Local energies of the spin-(1, ½) Ising chain with a field along x

Each cell n ∈ ℤ has spins aₙ and bₙ of lengths 1 and ½ (ħ = 1), and

H = Σₙ [aᶻₙbᶻₙ + bᶻₙaᶻₙ₊₁ − 0.5 (aˣₙ + bˣₙ)].

Bound the ground-state energy per cell, e, by Barta's inequality with Jastrow functions.

Bounds are rounded outwards (lower ones down, upper ones and ⟨H⟩ up), but a fraction's decimal after ≈ is rounded to the nearest. Gaps come from the printed bounds.

No off-diagonal element in the z basis is positive. The ground state is then nonnegative, so for any ψ > 0, e is an average of the local energy Hψ/ψ per cell over configurations, and at least its minimum. For spins of length s and z component m, put ψ = φ Π √binomial(2s, s + m). A step from m to m ± 1 then contributes s ∓ m in place of a square root. A pattern lists the sites in the order a₁, b₁, a₂, … and repeats. In patterns, +, 0 and − are m = 1, 0 and −1.

For φ = 1 the local energy is 0.25 on +↑, −1.75 on +↓, −0.75 on 0↑, −0.25 on +↑0↑ and −1.25 on +↓0↓, and a search of all patterns finds nothing lower than −1.75.

For φ = Πₙ u^((aᶻₙ)²), lowering aᶻₙ multiplies φ by u^(−2aᶻₙ + 1); lowering bᶻₙ, by 1 (with the values before the move).

pattern | local energy | at u = 7/3
+↑ | 0.75 − 0.5u⁻¹ | 0.5357
+↓ | −1.25 − 0.5u⁻¹ | −1.4643
0↑ | −0.25 − 0.5u | −1.4167
+↑+↓ | −0.25 − 0.5u⁻¹ | −0.4643
+↓0↓ | −0.75 − 0.25(u⁻¹ + u) | −1.4405

Each piece of the local energy depends on at most two consecutive spins, so a configuration is a path through overlapping words, and the lowest is a cycle. The table shows a few, including the lowest from a search of them all, the pattern +↓, so e ≥ −41/28 ≈ −1.4643.

For φ = Πₙ u^((aᶻₙ)²) v^(2 (aᶻₙbᶻₙ + bᶻₙaᶻₙ₊₁)), lowering aᶻₙ multiplies φ by u^(−2aᶻₙ + 1) v^(−2bᶻₙ₋₁ − 2bᶻₙ); lowering bᶻₙ, by v^(−2aᶻₙ − 2aᶻₙ₊₁).

pattern | local energy | at u = 4/3, v = 2/3
+↑ | 1 − 0.5u⁻¹v⁻² − 0.25v⁻⁴ | −1.1094
+↓ | −1 − 0.5u⁻¹v² − 0.25v⁴ | −1.2160
0↑ | −0.25 − 0.25(uv⁻² + uv²) | −1.1481
+↑+↓ | −0.5u⁻¹ − 0.125(v⁻⁴ + v⁴) | −1.0325
+↓0↓ | −0.5 − 0.25(u⁻¹v² + v²) − 0.125(uv⁻² + uv²) | −1.1435

With words of three spins, the search finds no cycle below the pattern +↓, so e ≥ −197/162 ≈ −1.2160.

For φ = Πₙ u^((aᶻₙ)²) v^(2 (aᶻₙbᶻₙ + bᶻₙaᶻₙ₊₁)) w^(aᶻₙaᶻₙ₊₁) t^(2 bᶻₙbᶻₙ₊₁), lowering aᶻₙ multiplies φ by u^(−2aᶻₙ + 1) v^(−2bᶻₙ₋₁ − 2bᶻₙ) w^(−aᶻₙ₋₁ − aᶻₙ₊₁); lowering bᶻₙ, by v^(−2aᶻₙ − 2aᶻₙ₊₁) t^(−2bᶻₙ₋₁ − 2bᶻₙ₊₁).

pattern | local energy | at u = 14/11, v = 11/16, w = 15/13, t = 6/5
+↑ | 1 − 0.5u⁻¹v⁻²w⁻² − 0.25v⁻⁴t⁻² | −0.4014
+↓ | −1 − 0.5u⁻¹v²w⁻² − 0.25v⁴t⁻² | −1.1783
0↑ | −0.25(t⁻² + uv⁻² + uv²) | −0.9972
+↑+↓ | −0.5u⁻¹w⁻² − 0.125(v⁻⁴t² + v⁴t²) | −1.1410
+↓0↓ | −0.5 − 0.25(u⁻¹v² + v²t⁻²) − 0.125(uv⁻²w² + uv²w⁻²) | −1.179503
0↑−↓−↑ | −(1/3)u⁻¹w⁻¹ − (1/12)(v⁻⁴t² + uv⁻²w² + uv²w⁻²) − (1/6)v² | −1.1793

With words of five spins, the search finds no cycle below the pattern +↓0↓, so e ≥ −1.1796.

A matrix-product state of bond dimension 8 gives e ≤ −1.15469. Each row below optimizes one factor for every product of z components of its type and of even degree. Distances count places in the order above. The factors printed above were simplified, so a row of the same type can do better. A gap is the distance to −1.15469 as a fraction of |e| ≈ 1.15469.

products | factors | e ≥ | gap | some lowest patterns | ⟨H⟩ in ψ | time
one site | 1 | −1.458 | 26% | 0↓, −↑ | −0.603 | 0.01 s
pairs, distance ≤ 1 | 3 | −1.202 | 4.1% | +↑, +↓, 0↓ | −1.048 | 0.01 s
pairs, distance ≤ 2 | 5 | −1.179 | 2.1% | +↓, −↑, 0↑−↑ | −1.086 | 0.01 s
pairs, distance ≤ 3 | 7 | −1.177 | 1.9% | +↓, −↑, +↑+↓ | −1.096 | 0.02 s
pairs, distance ≤ 4 | 9 | −1.174 | 1.7% | +↓, −↑, +↑+↓ | −1.102 | 0.06 s
pairs, distance ≤ 5 | 11 | −1.173 | 1.6% | +↓, −↑, +↑+↓+↓ | not computed | 0.2 s
degree ≤ 4, distance ≤ 2 | 9 | −1.1636 | 0.77% | +↓, 0↑, −↑ | −1.104 | 0.02 s
degree ≤ 4, distance ≤ 3 | 19 | −1.1596 | 0.43% | +↑, +↓, 0↑ | −1.127 | 0.08 s

So local energies and that state give −1.1596 ≤ e ≤ −1.15469. The lower bound comes from the optimized factors of the row “degree ≤ 4, distance ≤ 3”, by a separate certificate that is not printed. For comparison, locally translation-invariant density matrices on five spins give e ≥ −1.1560 (0.1 s), a gap of 0.00131, which is 3.7 times narrower than the 0.00491 of local energies. Altogether, with those density matrices, −1.1560 ≤ e ≤ −1.15469.